Ternary alloy on the chain: how to share the energy among clusters

The infinite chain has a site at every integer x, and R is the distance between two sites. Each site holds an atom X, Y or Z. An X or Y has the energy −μ, and a pair of them has V, labelled by its symmetry class and species. Z has no energy.

class | R² | example | pairs per site
1 | 1 | 0 to 1 | 1
2 | 4 | 0 to 2 | 1

Bound the ground-state energy per site, E₀, for (V₁_XX, V₁_YY, V₁_XY, V₂_XX, V₂_YY, V₂_XY, μ_X, μ_Y) = (6, 3, 2, 2, −1, 1, 5, 3), (8, 6, 2, 4, 8, 4, 12, 11) and (10, 8, 2, 2, 2, −1, 3, 3).

With θ and P the fractions of sites and of ordered pairs that hold those species, the energy per site is E = V₁_XX P₁_XX + V₁_YY P₁_YY + 2V₁_XY P₁_XY + V₂_XX P₂_XX + V₂_YY P₂_YY + 2V₂_XY P₂_XY − μ_X θ_X − μ_Y θ_Y. If a cluster's energy ε averages to E over its symmetry images, then E₀ ≥ min ε. Equal shares divide each coefficient by the number of such terms in the cluster. Optimized shares, from a linear program, move weight between terms that are congruent under the lattice's symmetries. Consistent marginals also allow differences of congruent products that are not in H, which average to zero too. Every bound is checked exactly on all states. The clusters need not be nested, and a site's letter also stands for its value.

sites | cluster | terms in θ_X, θ_Y, P₁_XX, P₁_YY, P₁_XY, P₂_XX, P₂_YY, P₂_XY | states up to symmetry
3 | a at 0, b at 1, c at 2 | 3, 3, 2, 2, 4, 1, 1, 2 | 18
4 | a at −1, b at 0, c at 1, d at 2 | 4, 4, 3, 3, 6, 2, 2, 4 | 45
5 | a at −1, b at 0, c at 1, d at 2, e at 3 | 5, 5, 4, 4, 8, 3, 3, 6 | 135
7 | a at −2, b at −1, c at 0, d at 1, e at 2, f at 3, g at 4 | 7, 7, 6, 6, 12, 5, 5, 10 | 1134

The 3-site cluster can be checked by hand. The table below lists its states up to symmetry, with their sums of the terms in θ_X, θ_Y, P₁_XX, P₁_YY, P₁_XY, P₂_XX, P₂_YY, P₂_XY, and their energies.
For (6, 3, 2, 2, −1, 1, 5, 3), equal shares for (θ_X, θ_Y, P₁_XX, P₁_YY, P₁_XY, P₂_XX, P₂_YY, P₂_XY) are (−5/3, −1, 3, 3/2, 1, 2, −1, 1), which gives ε₁ ≥ −3. Adding (3/8)(aʸ + cʸ) − (3/4)bʸ − (1/6)(aʸbˣ + bˣcʸ) + (1/6)(aˣbʸ + bʸcˣ) (aˣ is 1 if a holds X, and otherwise 0), which averages to 0, gives ε₁′ ≥ −9/4.
For (8, 6, 2, 4, 8, 4, 12, 11), equal shares are (−4, −11/3, 4, 3, 1, 4, 8, 4), which gives ε₂ ≥ −20/3. Adding −(7/8)(aˣ + cˣ) + (7/4)bˣ − (23/24)(aʸ + cʸ) + (23/12)bʸ + (1/8)(aʸbˣ + bˣcʸ) − (1/8)(aˣbʸ + bʸcˣ), which averages to 0, gives ε₂′ ≥ −23/4.
For (10, 8, 2, 2, 2, −1, 3, 3), equal shares are (−1, −1, 5, 4, 1, 2, 2, −1), which gives ε₃ ≥ −3. Adding (1/2)(aˣ + cˣ) − bˣ + (1/2)(aʸ + cʸ) − bʸ, which averages to 0, gives ε₃′ ≥ −2.

abc | sums of its terms | 6ε₁ | 24ε₁′ | 3ε₂ | 8ε₂′ | ε₃ | 2ε₃′
ZZZ | 0, 0, 0, 0, 0, 0, 0, 0 | 0 | 0 | 0 | 0 | 0 | 0
ZZX | 1, 0, 0, 0, 0, 0, 0, 0 | −10 | −40 | −12 | −39 | −1 | −1
ZZY | 0, 1, 0, 0, 0, 0, 0, 0 | −6 | −15 | −11 | −37 | −1 | −1
ZXZ | 1, 0, 0, 0, 0, 0, 0, 0 | −10 | −40 | −12 | −18 | −1 | −4
ZXX | 2, 0, 1, 0, 0, 0, 0, 0 | −2 | −8 | −12 | −25 | 3 | 5
ZXY | 1, 1, 0, 0, 1, 0, 0, 0 | −10 | −35 | −20 | −46 | −1 | −3
ZYZ | 0, 1, 0, 0, 0, 0, 0, 0 | −6 | −42 | −11 | −14 | −1 | −4
ZYX | 1, 1, 0, 0, 1, 0, 0, 0 | −10 | −54 | −20 | −46 | −1 | −3
ZYY | 0, 2, 0, 1, 0, 0, 0, 0 | −3 | −21 | −13 | −27 | 2 | 3
XZX | 2, 0, 0, 0, 0, 1, 0, 0 | −8 | −32 | −12 | −46 | 0 | 2
XZY | 1, 1, 0, 0, 0, 0, 0, 1 | −10 | −31 | −11 | −44 | −3 | −4
XXX | 3, 0, 2, 0, 0, 1, 0, 0 | 18 | 72 | 0 | 0 | 9 | 18
XXY | 2, 1, 1, 0, 1, 0, 0, 1 | 4 | 21 | −8 | −21 | 2 | 4
XYX | 2, 1, 0, 0, 2, 1, 0, 0 | −2 | −18 | −17 | −46 | 1 | 2
XYY | 1, 2, 0, 1, 1, 0, 0, 1 | −1 | −9 | −10 | −27 | 1 | 2
YZY | 0, 2, 0, 0, 0, 0, 1, 0 | −18 | −54 | 2 | −10 | 0 | 2
YXY | 1, 2, 0, 0, 2, 0, 1, 0 | −16 | −54 | −4 | −10 | 1 | 2
YYY | 0, 3, 0, 2, 0, 0, 1, 0 | −6 | −24 | 9 | 24 | 7 | 14

For (6, 3, 2, 2, −1, 1, 5, 3), take species X where x ≡ 0 mod 4; species Z for 2; otherwise species Y (4-site cell). Its moments (θ_X, θ_Y, P₁_XX, P₁_YY, P₁_XY, P₂_XX, P₂_YY, P₂_XY) are (1/4, 1/2, 0, 0, 1/4, 0, 1/2, 0), so E₀ ≤ −9/4. The table gives a lowest state of each cluster under equal shares, and its lower bounds. Gaps, in brackets, are relative to the ordering energy (a uniformly random configuration’s energy minus this one’s), −8/9 + 9/4 = 49/36. Consistent marginals gain nothing over optimized shares on these clusters.

sites | lowest state | equal | optimized
3 | YZY | −3 (55%) | −9/4
4 | XYZY | −31/12 (24%) | −9/4
5 | XYZYX | −38/15 (21%) | −9/4
7 | XYZYZYX | −257/105 (15%) | −9/4

So E₀ = −9/4. On 3 sites equal shares pick YZY, which, averaged over the cluster's symmetries, gives ⟨bʸ⟩ = 0 but ⟨aʸ⟩ = 1, although these are congruent.

For (8, 6, 2, 4, 8, 4, 12, 11), take species Y where x ≡ 0 mod 4; species Z for 2; otherwise species X (4-site cell). Its moments are (1/2, 1/4, 0, 0, 1/4, 1/2, 0, 0), so E₀ ≤ −23/4. Gaps, in brackets, are relative to the ordering energy, −31/9 + 23/4 = 83/36. Consistent marginals gain nothing over optimized shares on these clusters.

sites | lowest state | equal | optimized
3 | ZXY | −20/3 (40%) | −23/4
4 | XZXY | −73/12 (14%) | −23/4
5 | XYZXY | −103/15 (48%) | −23/4
7 | XYZZXYX | −227/35 (32%) | −23/4

So E₀ = −23/4. On 3 sites equal shares pick ZXY, which gives ⟨bˣ⟩ = 1 but ⟨aˣ⟩ = 0.

For (10, 8, 2, 2, 2, −1, 3, 3), take species Y where x ≡ 0 mod 4; species X for 2; otherwise species Z (4-site cell). Its moments are (1/4, 1/4, 0, 0, 0, 0, 0, 1/4), so E₀ ≤ −2. Gaps, in brackets, are relative to the ordering energy, 2/3 + 2 = 8/3. Consistent marginals gain nothing over optimized shares on these clusters.

sites | lowest state | equal | optimized
3 | XZY | −3 (38%) | −2
4 | XZYX | −25/12 (3.1%) | −2
5 | XZYZX | −37/15 (18%) | −2
7 | XZYZXZY | −81/35 (12%) | −2

So E₀ = −2.

The linear programs for the two largest clusters took 0.07 s on 5 sites and 0.7 s on 7 sites.